N-representability conditions along a potential curve: starting from 4 electrons in 5 orbitals of the molecule CB=C(C)F with its C1–B bond stretched to 1.80 Å

We compare three geometries.
A. The molecule C₃H₆BF (SMILES CB=C(C)F, with its heavy atoms numbered from the left), with its C1–B bond stretched from 1.54 to 1.80 Å. Its heavy atoms lie in the xy plane. Bond lengths in Å: B–C3 1.40.
B. The molecule C₃H₆BF, with its C1–B bond stretched from 1.54 to 2.65 Å. Its heavy atoms lie in the xy plane. Bond lengths in Å: B–C3 1.40.
C. The molecule C₃H₆BF, with its C1–B bond stretched from 1.54 to 4.00 Å. Its heavy atoms lie in the xy plane. Bond lengths in Å: B–C3 1.40.

We keep 4 electrons in 5 localized RHF/6-31G orbitals, and freeze the other 34. Filled in the mean field: 1 = σ(C1–B), 2 = πz(B–C3). Empty: 3 = p(B), 4 = σ*(C1–B), 5 = πz*(B–C3).

H = Σ h_pq E_pq + ½ Σ (pq|rs)(E_pq E_rs − δ_qr E_ps), where E_pq = a_p†a_q + b_p†b_q, and a and b annihilate up and down electrons. Our bounds are for this finite model, defined by these rounded integrals, with h_pq = h_qp, (pq|rs) = (qp|rs) = (rs|pq) and all others zero. All energies are in millihartree. H leaves out the nuclear repulsion and the frozen electrons' energy, which change with the geometry, so only the gaps can be compared between geometries. Each integral is given at A/B/C.
h11 = −1731/−1319/−1110, h22 = −1351/−1289/−1243, h33 = −1302/−1202/−1135, h44 = −1097/−1091/−952, h55 = −1097/−1023/−971, h13 = −2/−3/−4, h14 = 92/154/214, h25 = −104/−73/−56, h34 = 3/2/0
(11|11) = 576/429/349, (11|22) = 285/255/239, (11|33) = 401/346/323, (11|44) = 552/430/344, (11|55) = 329/287/269, (22|22) = 439/438/439, (22|33) = 358/358/356, (22|44) = 290/245/202, (22|55) = 430/430/429, (33|33) = 496/493/492, (33|44) = 404/330/262, (33|55) = 384/381/381, (44|44) = 568/477/407, (44|55) = 332/275/224, (55|55) = 448/445/444
(12|12) = 12/12/14, (13|13) = 35/37/43, (14|14) = 139/146/166, (15|15) = 24/25/28, (23|23) = 12/12/11, (24|24) = 11/9/8, (25|25) = 125/126/126, (34|34) = 35/29/23, (35|35) = 15/15/15, (45|45) = 24/19/16
(11|14) = 21/−8/−35, (11|25) = 85/69/63, (11|34) = 1/0/0, (22|13) = 1/2/2, (22|14) = −62/−78/−94, (22|25) = −49/−49/−51, (22|34) = −1/−1/0, (33|13) = −1/−1/0, (33|14) = −91/−117/−141, (33|25) = 68/68/68, (33|34) = 2/1/1, (44|13) = −1/0/0, (44|14) = 35/41/60, (44|25) = 83/64/44, (44|34) = 1/0/−1, (55|13) = 0/1/1, (55|14) = −72/−92/−112, (55|25) = −27/−29/−28, (55|34) = 0/0/1
(12|15) = 16/17/19, (12|24) = −11/−10/−10, (12|45) = −16/−14/−14, (13|14) = 0/0/−1, (13|25) = −1/−1/−1, (13|34) = −34/−32/−31, (14|25) = −24/−29/−35, (14|34) = 0/−1/−1, (15|24) = −15/−14/−13, (15|45) = −23/−22/−21, (23|35) = 12/12/12, (24|45) = 15/12/10, (25|34) = 1/1/0

We want one set of conditions that bounds the energy E of the lowest singlet well at all three geometries. Which are needed where? The variational 2-RDM (two-electron reduced density matrix) lower bound, or bootstrap, is a semidefinite program. Its unknowns are the one- and two-body moments (expectation values), and it minimizes ⟨H⟩ under conditions that the true state meets. The moments that it finds, the minimizer, need not be those of any state. They can be taken real, and averaged over spin rotations and the changes of orbitals' signs that leave H unchanged. We start with the sum rules ⟨N⟩ = 4, ⟨E_pq N⟩ = 4⟨E_pq⟩ and ⟨S²⟩ = 0, and with ⟨O†O⟩ ≥ 0 for every O that removes two electrons (the P condition), adds two (Q) or moves one (G). At each step we try further conditions, going on to larger ones, up to a limit, if none gains much. We shortlist them by their results, and from that list keep the cheapest that lowers the largest gap at least three quarters as much as the best.

For orbital 1, say, α1 = a1†a1, β1 = b1†b1, α1′ = 1 − α1, n1 = E11, m1 = 2 − n1, S1 is its spin, and z1, s1 and d1 project on zero, single and double occupation. Numbers are computed in floating point unless they are called proved. Proved bounds are rounded outwards. Unproved energies and gains can be off by 1 in their last digit, as we round them so that they add up. Working uses the printed numbers, an expectation value given without working uses the unrounded moments, and a 0 may be a small number rounded.

The upper bounds come from trial states. Their main configurations are given as the number of electrons in each orbital, with their weights rounded down.
At A, the lowest singlet eigenvector is at −4073.760, with 22000 95.3%, 20002 3.1%, 02020 1.0%, 11011 0.22%, 02200 0.07%, 00022 0.03%.
At B, the lowest singlet eigenvector is at −3424.958, with 22000 87.7%, 02020 7.3%, 20002 3.2%, 11011 0.95%, 00022 0.29%, 12010 0.21%.
At C, the lowest singlet eigenvector is at −3118.771, with 22000 67.6%, 02020 22.9%, 12010 3.4%, 20002 2.5%, 11011 1.9%, 00022 0.93%.

Step 1. P, Q and G leave gaps of 2.179, 3.652 and 4.309.

We look at A. We show a few of the moments, rounded, in units of 10⁻⁴. We mostly pick ones that differ a lot from the trial state's, or that a test below depends on.
moment | meaning | trial state | minimizer
m1m2 | holes in σ(C1–B) times holes in πz(B–C3) | 40 | 145
m1n5 | holes in σ(C1–B) times electrons in πz*(B–C3) | 46 | 121
m2n4 | holes in πz(B–C3) times electrons in σ*(C1–B) | 39 | 132
n4n5 | electrons in σ*(C1–B) times electrons in πz*(B–C3) | 38 | 125
E41² | a pair from σ(C1–B) to σ*(C1–B) | −2103 | −2220
E12E54 | electrons from πz(B–C3) to σ(C1–B) and from σ*(C1–B) to πz*(B–C3) | 265 | 355
E41E52 | electrons from σ(C1–B) to σ*(C1–B) and from πz(B–C3) to πz*(B–C3) | 392 | 613
Against the trial state, the minimizer changes the terms of H that move no electrons by +2.40. Among the others, it saves most on moving a pair from σ(C1–B) to σ*(C1–B) (−1.63), then two electrons from σ(C1–B) and πz(B–C3) to σ*(C1–B) and πz*(B–C3) (−1.23), then a pair from πz(B–C3) to πz*(B–C3) (−0.96).
With K = n3 + n4 + n5 electrons excited, ⟨K(K − 1)⟩/⟨K⟩ would be 1 for double excitations alone. It is 1.04 in the trial state and 1.28 in the minimizer, whose excitations come in larger bunches.

To find the numbered tests, we scan thousands of simple inequalities at the minimizer, and pick a few that it breaks, favouring short ones with a large estimated gain.

Erdahl's T1 condition is ⟨O†O + OO†⟩ ≥ 0 for any sum O of products of three annihilators. The three-body terms cancel.
(1) This tests the amplitude for moving two electrons from πz(B–C3) and σ*(C1–B) to σ(C1–B) and πz*(B–C3) with the T1 operators u = a1b2a4, v = b1a2a4 and w = a1b1a5, writing (u,v) for ⟨u†v + vu†⟩.
(u,u) = ⟨α1β2α4 + α1′β2′α4′⟩ = ⟨α4 + α1′β2′ − α1′α4 − β2′α4⟩ = 134 + 38 − 134 − 32 = 6
(v,v) = ⟨β1α2α4 + β1′α2′α4′⟩ = ⟨α4 + β1′α2′ − β1′α4 − α2′α4⟩ = 134 + 38 − 134 − 34 = 4
(w,w) = ⟨α1β1α5 + α1′β1′α5′⟩ = ⟨α5 + α1′β1′ − α1′α5 − β1′α5⟩ = 342 + 141 − 30 − 31 = 422
(u,v) = ⟨−a1†b2†b1a2⟩ = −2
(u,w) = ⟨a5†b1†b2a4⟩ = 88
(v,w) = ⟨−a1†a5†a4a2⟩ = −89
For O = 2u − 2v − w, (O,O) = 4(6) + 4(4) + 422 − 8(−2) − 4(88) + 4(−89) = −230, which is impossible. The trial state gives 80. Mixing in 230/310 ≈ 74% of the trial state would repair it, so alone it can close at most that much of the gap.

We look at B.
moment | meaning | trial state | minimizer
m1m2 | holes in σ(C1–B) times holes in πz(B–C3) | 222 | 501
m2n4 | holes in πz(B–C3) times electrons in σ*(C1–B) | 221 | 465
m2n5 | holes in πz(B–C3) times electrons in πz*(B–C3) | 1507 | 1698
E52² | a pair from πz(B–C3) to πz*(B–C3) | −3663 | −3863
E41E52 | electrons from σ(C1–B) to σ*(C1–B) and from πz(B–C3) to πz*(B–C3) | 581 | 904
Against the trial state, the minimizer changes the terms of H that move no electrons by +4.18. Among the others, it saves most on moving a pair from πz(B–C3) to πz*(B–C3) (−2.52), then two electrons from σ(C1–B) and πz(B–C3) to σ*(C1–B) and πz*(B–C3) (−1.76), then a pair from σ(C1–B) to σ*(C1–B) (−1.34).
⟨K(K − 1)⟩/⟨K⟩ is 1.34, against 1.09 in the trial state.

(2) This tests the amplitude for moving two electrons from πz(B–C3) and σ*(C1–B) to σ(C1–B) and πz*(B–C3) with the T1 operators u = a2a4b5, v = a2b4a5 and w = a1a5b5.
(u,u) = ⟨α2α4β5 + α2′α4′β5′⟩ = ⟨α2′ − α2′α4 − α2′β5 + α4β5⟩ = 462 − 123 − 424 + 117 = 32
(v,v) = ⟨α2β4α5 + α2′β4′α5′⟩ = ⟨α2′ − α2′β4 − α2′α5 + β4α5⟩ = 462 − 109 − 425 + 117 = 45
(w,w) = ⟨α1α5β5 + α1′α5′β5′⟩ = ⟨α1′ − α1′α5 − α1′β5 + α5β5⟩ = 842 − 107 − 110 + 410 = 1035
(u,v) = ⟨−a4†b5†b4a5⟩ = −21
(u,w) = ⟨a1†a5†a4a2⟩ = 235
(v,w) = ⟨−a1†b5†b4a2⟩ = −267
For O = 2u − 2v − w, (O,O) = 4(32) + 4(45) + 1035 − 8(−21) − 4(235) + 4(−267) = −497, which is impossible. The trial state gives 138.

We look at C.
moment | meaning | trial state | minimizer
d5 | πz*(B–C3) doubly occupied | 368 | 461
m2 | holes in πz(B–C3) | 957 | 1201
m2n5 | holes in πz(B–C3) times electrons in πz*(B–C3) | 1686 | 1984
S1·S5 | spin correlation of σ(C1–B) and πz*(B–C3) | −56 | 30
E52² | a pair from πz(B–C3) to πz*(B–C3) | −3716 | −3986
Against the trial state, the minimizer changes the terms of H that move no electrons by +3.99. Among the others, it saves most on moving a pair from πz(B–C3) to πz*(B–C3) (−3.41), then two electrons from σ(C1–B) and πz(B–C3) to σ*(C1–B) and πz*(B–C3) (−2.00), then an electron from πz(B–C3) to πz*(B–C3) (−1.96).

(3) X = m2 − n5, or 2 less the electrons in πz(B–C3) and πz*(B–C3), takes integer values, so X² ≥ X.
⟨X⟩ = ⟨m2 − n5⟩ = 1201 − 1026 = 175
⟨X²⟩ = ⟨m2 + n5 + 2 z2 + 2 d5 − 2 m2n5⟩ = 1201 + 1026 + 2(455) + 2(461) − 2(1984) = 91
⟨½X(X − 1)⟩ = ½(91) − ½(175) = −42, which is impossible. The trial state gives 4.9.

(4) X = α4 + α5 − β5 takes integer values, so X(X − 1) ≥ 0.
⟨½X(X − 1)⟩ = ⟨β5 + α4α5 − α4β5 − α5β5⟩ = 513 + 174 − 239 − 461 = −13, which is impossible. The trial state gives 21.6. So alone it can close at most 13/34.6 ≈ 38% of the gap.

T2 is like T1, but for products of a creator followed by two annihilators. T2′ extends T2 by letting each of its two squares add its own single annihilators, on any of the same orbitals, to O. Braces limit O to some orbitals. Three sets in braces give the orbitals for each of O's three factors. Doublet or quartet limits O to that spin. We can ask that a few orbitals have a positive reduced density matrix, with only the electron numbers and spins that the other orbitals can complete. Its higher moments are new unknowns, shared with any other condition on those orbitals.
A condition's cost is its number of Lagrange multipliers: one for an equation or inequality, and r(r + 1)/2 for each spin block with r rows, which makes 1000 for P, Q and G. Its gain is the rise in the bound when we add it and solve again.
To search for good orbitals for a type of condition, we estimate the gains of many choices at one geometry, solve with up to three of the most promising, and list the best at that geometry. Other candidates may just take the orbitals of a numbered test. In all we solve with 23 conditions, and list 13.
condition | cost | gain at A | gain at B | gain at C | largest gap
(1) alone | 1 | 0.282 | 0.361 | 0.000 | 4.309
(4) alone | 1 | 0.000 | 0.007 | 0.151 | 4.158
density matrix of {1,4} | 15 | 0.000 | 0.003 | 0.176 | 4.133
density matrix of {2,5} | 15 | 0.000 | 0.029 | 0.244 | 4.065
(4) for every choice of orbitals | 20 | 0.034 | 0.041 | 0.163 | 4.146
T1 on {1}{1,2}{4,5} | 24 | 0.368 | 0.365 | 0.068 | 4.241
T1 on {5}{1,2}{4,5} | 24 | 0.209 | 0.454 | 0.000 | 4.309
T2 on {2,5}†{5}{1,4} | 46 | 0.673 | 1.563 | 1.361 | 2.948
(2) for every choice of orbitals | 120 | 0.490 | 0.923 | 0.000 | 4.309
doublet T2 on {2,5}†{1,4}{2,5} | 136 | 1.046 | 2.010 | 2.823 | 1.642
T2′ on {2,5}†{1,4}{1,4} | 139 | 1.194 | 1.876 | 1.649 | 2.660
T2′ on {2,5}†{5}{1,4} | 146 | 0.805 | 1.699 | 1.504 | 2.805
T1 on {1,2,4,5} | 220 | 1.271 | 2.030 | 2.435 | 1.874
We keep doublet T2 on {2,5}†{1,4}{2,5}, and the gaps become 1.133, 1.642 and 1.486.

Step 2. The largest gap is at B.
moment | meaning | trial state | minimizer
d3 | p(B) doubly occupied | 13 | 45
n3 | electrons in p(B) | 27 | 96
m2n3 | holes in πz(B–C3) times electrons in p(B) | 12 | 140
S2·S3 | spin correlation of πz(B–C3) and p(B) | 0 | −13
E41E52 | electrons from σ(C1–B) to σ*(C1–B) and from πz(B–C3) to πz*(B–C3) | 581 | 866

(5) The spin of p(B) can't pair fully with πz(B–C3) and σ*(C1–B) at once. They have spin j ≤ 1, and its product with a spin ½ is at least −(j + 1)/2. So S3·(S2 + S4) ≥ −s3.
⟨s3 + S2·S3 + S3·S4⟩ = 6 + (−13) + (−2) = −9, which is impossible. The trial state gives 0.3.

(6) The spin of πz(B–C3) can couple to p(B) only while that holds one electron, and S2·S3 is −¾ in a singlet and ¼ in a triplet. So S2·S3 ≥ −¾ s3.
⟨¾ s3 + S2·S3⟩ = ¾(6) + (−13) = −8.5, which is impossible. The trial state gives 0.3.

We solve with 28 conditions, and list 12. From a long list like this one we also drop some at random, but never the best of all at that geometry.
condition | cost | gain at A | gain at B | gain at C | largest gap
density matrix of {2,3} | 15 | 0.096 | 0.050 | 0.044 | 1.592
(6) for every choice of orbitals | 20 | 0.268 | 0.055 | 0.068 | 1.587
(5) for every choice of orbitals | 30 | 0.162 | 0.050 | 0.079 | 1.592
doublet T2 on {2,5}†{1,4}{1,4} | 36 | 0.304 | 0.276 | 0.158 | 1.366
quartet T2 on {1,2,4} | 45 | 0.284 | 0.309 | 0.304 | 1.333
density matrix of {1,3,4} | 91 | 0.571 | 0.672 | 0.532 | 0.970
density matrix of {2,3,4} | 91 | 0.232 | 0.193 | 0.117 | 1.449
T1 on {1,3,4,5} | 220 | 0.603 | 0.840 | 0.625 | 0.861
T2′ on {2,5}†{4}{1,3,4} | 220 | 0.170 | 0.235 | 0.229 | 1.407
density matrices of {1,3,4}, {2,3,5} and {2,4,5} | 273 | 0.901 | 1.172 | 0.888 | 0.598
T2 on {1,2,5}†{4}{1,3,4,5} | 276 | 0.268 | 0.387 | 0.263 | 1.255
quartet T2 on {1,2,4,5} | 300 | 0.889 | 1.014 | 0.901 | 0.628
We keep the density matrices of {1,3,4}, {2,3,5} and {2,4,5}, and the gaps become 0.232, 0.470 and 0.598.

Step 3. The largest gap is at C.
moment | meaning | trial state | minimizer
m1n4 | holes in σ(C1–B) times electrons in σ*(C1–B) | 10161 | 10052
S1·S2 | spin correlation of σ(C1–B) and πz(B–C3) | −131 | −155
E21E54 | electrons from σ(C1–B) to πz(B–C3) and from σ*(C1–B) to πz*(B–C3) | 31 | 208
E41E52 | electrons from σ(C1–B) to σ*(C1–B) and from πz(B–C3) to πz*(B–C3) | 455 | 752
E51E24 | electrons from σ(C1–B) to πz*(B–C3) and from σ*(C1–B) to πz(B–C3) | −24 | −184

(7) This tests the amplitude for moving two electrons from σ(C1–B) and σ*(C1–B) to πz(B–C3) and πz*(B–C3) with the T1 operators u = a2b2a5, v = a1a2b4 and w = b1a2a4.
(u,u) = ⟨α2β2α5 + α2′β2′α5′⟩ = ⟨α5 + α2′β2′ − α2′α5 − β2′α5⟩ = 485 + 375 − 420 − 433 = 7
(v,v) = ⟨α1α2β4 + α1′α2′β4′⟩ = ⟨β4 + α1′α2′ − α1′β4 − α2′β4⟩ = 2661 + 101 − 2439 − 138 = 185
(w,w) = ⟨β1α2α4 + β1′α2′α4′⟩ = ⟨α4 + β1′α2′ − β1′α4 − α2′α4⟩ = 2661 + 204 − 2439 − 173 = 253
(u,v) = ⟨a5†b2†b4a1⟩ = −27
(u,w) = ⟨−a5†b2†b1a4⟩ = −39
(v,w) = ⟨−a1†b4†b1a4⟩ = −148
For O = 3u + v + w, (O,O) = 9(7) + 185 + 253 + 6(−27) + 6(−39) + 2(−148) = −191, which is impossible. The trial state gives 100. So alone it can close at most 191/291 ≈ 66% of the gap.

We solve with 16 conditions, and list 8.
condition | cost | gain at A | gain at B | gain at C | largest gap
(7) alone | 1 | 0.000 | 0.000 | 0.019 | 0.579
T1 on {2}{1,2}{4,5} | 24 | 0.000 | 0.000 | 0.021 | 0.577
doublet T2 on {2,4,5}†{4}{1,2,4} | 120 | 0.022 | 0.032 | 0.145 | 0.453
T2 on {1,4}†{1,4}{2,5} | 172 | 0.104 | 0.136 | 0.304 | 0.334
T1 on {3,4}{1,2,3}{1,2,4} | 181 | 0.066 | 0.042 | 0.081 | 0.517
quartet T2 on {1,2,4,5} | 300 | 0.174 | 0.285 | 0.446 | 0.185
T2′ on {1,4}†{1,4}{2,5} | 336 | 0.122 | 0.138 | 0.304 | 0.332
density matrix of {1,2,4,5} | 475 | 0.213 | 0.429 | 0.566 | 0.041
We keep the density matrix of {1,2,4,5}, and the gaps become 0.019, 0.041 and 0.032.

The non-parallelity error, the largest gap less the smallest, has gone from 2.130 to 0.022. For comparison, P, Q and G would leave 0.253, 0.551 and 0.721 with all of T1 at a cost of 875, or 0.002, 0.030 and 0.022 with all of T2′ at a cost of 10455.

For the conditions that we kept, the Lagrange multipliers write H as a constant plus terms with nonnegative expectation values (a sum-of-squares certificate, too long to print). Rounding them and the trial states, checking in exact arithmetic and rounding the result outwards proves −4073.780 ≤ E(A) ≤ −4073.760, −3425.000 ≤ E(B) ≤ −3424.958 and −3118.804 ≤ E(C) ≤ −3118.770.
Evaluating the certificate in the trial state shows where the remaining gap at B is, rounded so as to add up: 0.005 in P, 0.005 in Q, 0.017 in G, 0.010 in the density matrices of {1,3,4}, {2,3,5} and {2,4,5} and 0.004 in the density matrix of {1,2,4,5}. The other condition has under 0.001.